Quantum Max Cut on a strip of 5 edge-sharing triangles

On 7 qubits, hᵢⱼ = (1 − SWAPᵢⱼ)/2 projects on a singlet. Bound the top eigenvalue λ of Σ hᵢⱼ over the 11 edges 1–2, 1–3, 2–3, 2–4, 3–4, 3–5, 4–5, 4–6, 5–6, 5–7, 6–7.

Bounds are rounded outwards (lower ones down, upper ones up). Percentages come from the printed bounds, and the share of λ that the matching achieves is rounded down.

Any state's score bounds λ from below. A maximum cut, {1,4,5,7} | {2,3,6}, misses 2–3, 4–5, 5–7, and scores 8/2 as a product state. Singlets on the matching 1–3, 4–6, 5–7 leave 1/4 on the other edges, and score 3 + 8/4 = 5.

From above, a star of d edges has Σh ≤ (d+1)/2, so the positive parts of 2⟨h⟩ − 1 form a fractional matching. Its dual, yᵢ + yⱼ ≥ 1 with y = 1/2 on every vertex, gives λ ≤ (11 + 3.5)/2 = 7.25.

Squares of Hermitian operators are nonnegative, and expand by h² = h and {hᵢⱼ, hᵢₖ} = (hᵢⱼ + hᵢₖ − hⱼₖ)/2. Images are under (1 7)(2 6)(3 5).
  (3 − 2(h₂₄ + h₄₆))² = 9 − 6(h₂₄ + h₄₆) − 2h₂₆, weight 1
  (3 − 2(h₁₂ + h₁₃ + h₂₃))² = 9 − 6(h₁₂ + h₁₃ + h₂₃), weight 1, 2 images
  (3 − 2(h₃₄ + h₃₅ + h₄₅))² = 9 − 6(h₃₄ + h₃₅ + h₄₅), weight 1
The weighted sum is ≥ 0, with constant 9 + 2×9 + 9 = 36. Dropping non-edges, each coefficient of −h should reach 6:
  1–2, 6–7: 6
  1–3, 5–7: 6
  2–3, 5–6: 6
  2–4, 4–6: 6
  3–4, 4–5: 6
  3–5: 6
So λ ≤ 36/6 = 6.

Diagonalization certifies 5.62142 ≤ λ ≤ 5.62143. Measured from the lower end, the stars are 29% off and these squares 6.7%. At level k of a hierarchy, a semidefinite program finds the best sum of squares of degree-k polynomials in Paulis or swaps:
  Pauli level 1 (12 moments): λ ≤ 7.3699, 31% off
  swap level 1 (69 moments): λ ≤ 5.7759, 2.7% off
  Pauli level 2 (69 moments): λ ≤ 5.7277, 1.9% off
  swap level 2 (125 moments, 0.7 s): λ ≤ 5.62143, <0.001% off

Uncertified ⟨h⟩ at swap level 1 (in brackets, the top eigenstate), for one edge of each symmetry class: 0.65 (0.67) on 1–2, 0.56 (0.36) on 1–3, 0.26 (0.40) on 2–3, 0.70 (0.66) on 2–4, 0.34 (0.31) on 3–4, 0.74 (0.82) on 3–5. The relaxation puts 7.643 on the 21 pairs within {1…7}, where a total spin ≥ 1/2 allows (7 − 1)(7 + 3)/8 = 7.5. That constraint alone gives 5.7424, closing 22% of the gap.

Total spin 7/2 scores 0. For each lower total spin S, the top eigenvalue, and its bound from swap level 1 with ⟨hS²⟩ = S(S+1)⟨h⟩ imposed:
  S = 5/2, irrep [6,1], dimension 7 − 1 = 6: x/2 ≈ 2.757, where x³ − 10x² + 28x − 18 = 0; bound 2.791
  S = 3/2, irrep [5,2], dimension 21 − 7 = 14: 4.657; bound 4.731
  S = 1/2, irrep [4,3], dimension 35 − 21 = 14: 5.621; bound 5.737
Only S = 1/2 has a bound reaching λ.

By the printed squares alone, the matching achieves 5/6 ≥ 83.3% of λ.